Certified correlations of the spin-(½, 1) Heisenberg sawtooth chain

Each cell n ∈ ℤ has spins aₙ and bₙ of lengths ½ and 1 (ħ = 1), and

H = Σₙ [aₙ·bₙ + bₙ·aₙ₊₁ + 0.25 aₙ·aₙ₊₁].

Bound the mean of O = aₙ·bₙ₊₁, averaged over n, in every ground state, and then other correlations.

Bounds are rounded outwards (lower ones down, upper ones up). Widths come from the printed bounds.

The spectrum of O runs from −1 to 0.5. A matrix-product state of bond dimension χ = 32 has energy at most U = −1.40945 per cell. A ground state of H is a trial state for H + tΣₙO, so if that operator's energy is at least L(t), then t⟨O⟩ ≥ L(t) − U.

For t = 0.25, that operator is the sum of the translates of

K = 0.9 a₂·b₂ + 0.1 a₃·b₃ + 0.8 b₁·a₂ + 0.2 b₂·a₃ + 0.25 a₂·a₃ + 0.25 a₂·b₃.

The lowest sectors of K begin at −1.354 for total spin 1, −1.5231 for 2 and −1.271 for 3. So ⟨O⟩ ≥ (−1.524 + 1.40945)/0.25 ≥ −0.459.

For t = −0.25, take

K = 0.1 a₁·b₁ + 0.6 a₂·b₂ + 0.3 a₃·b₃ + 0.6 b₁·a₂ + 0.4 b₂·a₃ + 0.1 a₁·a₂ + 0.15 a₂·a₃ − 0.1 a₁·b₂ − 0.15 a₂·b₃.

The lowest sectors of K begin at −1.307 for total spin ½, −1.3681 for 3/2 and −1.351 for 5/2. So ⟨O⟩ ≤ (−1.369 + 1.40945)/(−0.25) ≤ −0.161.

Averaged over translations, any state's density matrix on the consecutive sites a₁, b₁, a₂, b₂, a₃, b₃, a₄, b₄, a₅ (written a₁…a₅) has equal marginals on its first and last seven spins. Minimizing the energy over all such matrices, at round values of t picked with hindsight from the optimization below, gives:

t | L(t) | ⟨O⟩
−0.05 | −1.3956 | ≤ −0.277
−0.02 | −1.40391 | ≤ −0.277
−0.01 | −1.40678 | ≤ −0.267
0.01 | −1.41266 | ≥ −0.321
0.02 | −1.41567 | ≥ −0.311
0.05 | −1.4250 | ≥ −0.311

With t optimized for each side (in places only coarsely), and shown rounded, the interval closes as follows. Each row rests on separate certificates, which are not printed. Widths are fractions of the operator's spectral range.

best cluster tried of each length, by L(0) | L(0) | best t found (lower, upper) | ⟨O⟩ | width | time
a₁…b₂ | −1.442 | 0.55, −0.1517 | −0.870 to −0.089 | 52% | 0.06 s
b₁…b₃ | −1.430 | 0.314, −0.245 | −0.448 to −0.179 | 18% | 0.08 s
a₁…b₃ | −1.4141 | 0.15, −0.0799 | −0.410 to −0.257 | 10% | 0.1 s
b₁…b₄ | −1.41081 | 0.075, −0.069 | −0.337 to −0.265 | 4.8% | 0.3 s
a₁…b₄ | −1.41040 | 0.0635, −0.062 | −0.333 to −0.272 | 4.1% | 0.8 s
a₁…a₅ | −1.40970 | 0.0285, −0.028 | −0.309 to −0.278 | 2.1% | 20 s

Without any U, a₁…a₅ allows −1 to 0.5; with U = −0.937 (χ = 1), −0.854 to 0.484; with U = −1.4054 (χ = 2), −0.357 to −0.229.

The same method bounds other means. The last two columns, from the density matrix that gives L(0) and from the trial state, are uncertified.

operator | spectral range | proved on a₁…a₅ | width | at L(0) | trial state
aₙ·bₙ | 1.5 | −0.741 to −0.712 | 1.9% | −0.727 | −0.726
aₙ·aₙ₊₁ | 1 | 0.1703 to 0.1796 | 0.93% | 0.1750 | 0.1740
bₙ·bₙ₊₁ | 3 | 0.830 to 0.852 | 0.73% | 0.841 | 0.838
aₙ·bₙ₊₁ | 1.5 | −0.309 to −0.278 | 2.1% | −0.294 | −0.290
aₙ·aₙ₊₂ | 1 | 0.091 to 0.113 | 2.2% | 0.102 | 0.099
bₙ·bₙ₊₂ | 3 | 0.649 to 0.696 | 1.6% | 0.674 | 0.662
aₙ·bₙ₊₂ | 1.5 | −0.276 to −0.217 | 3.9% | −0.250 | −0.237
aₙ·aₙ₊₃ | 1 | 0.059 to 0.119 | 6.0% | 0.097 | 0.085
bₙ·bₙ₊₃ | 3 | 0.577 to 0.723 | 4.9% | 0.669 | 0.626

These averages over n have consequences. The spins aₙ and bₙ are entangled for at least some n, as −0.712 < −0.5, the limit for separable states. The term 0.25 aₙ·aₙ₊₁ has a positive mean energy, at least 0.042.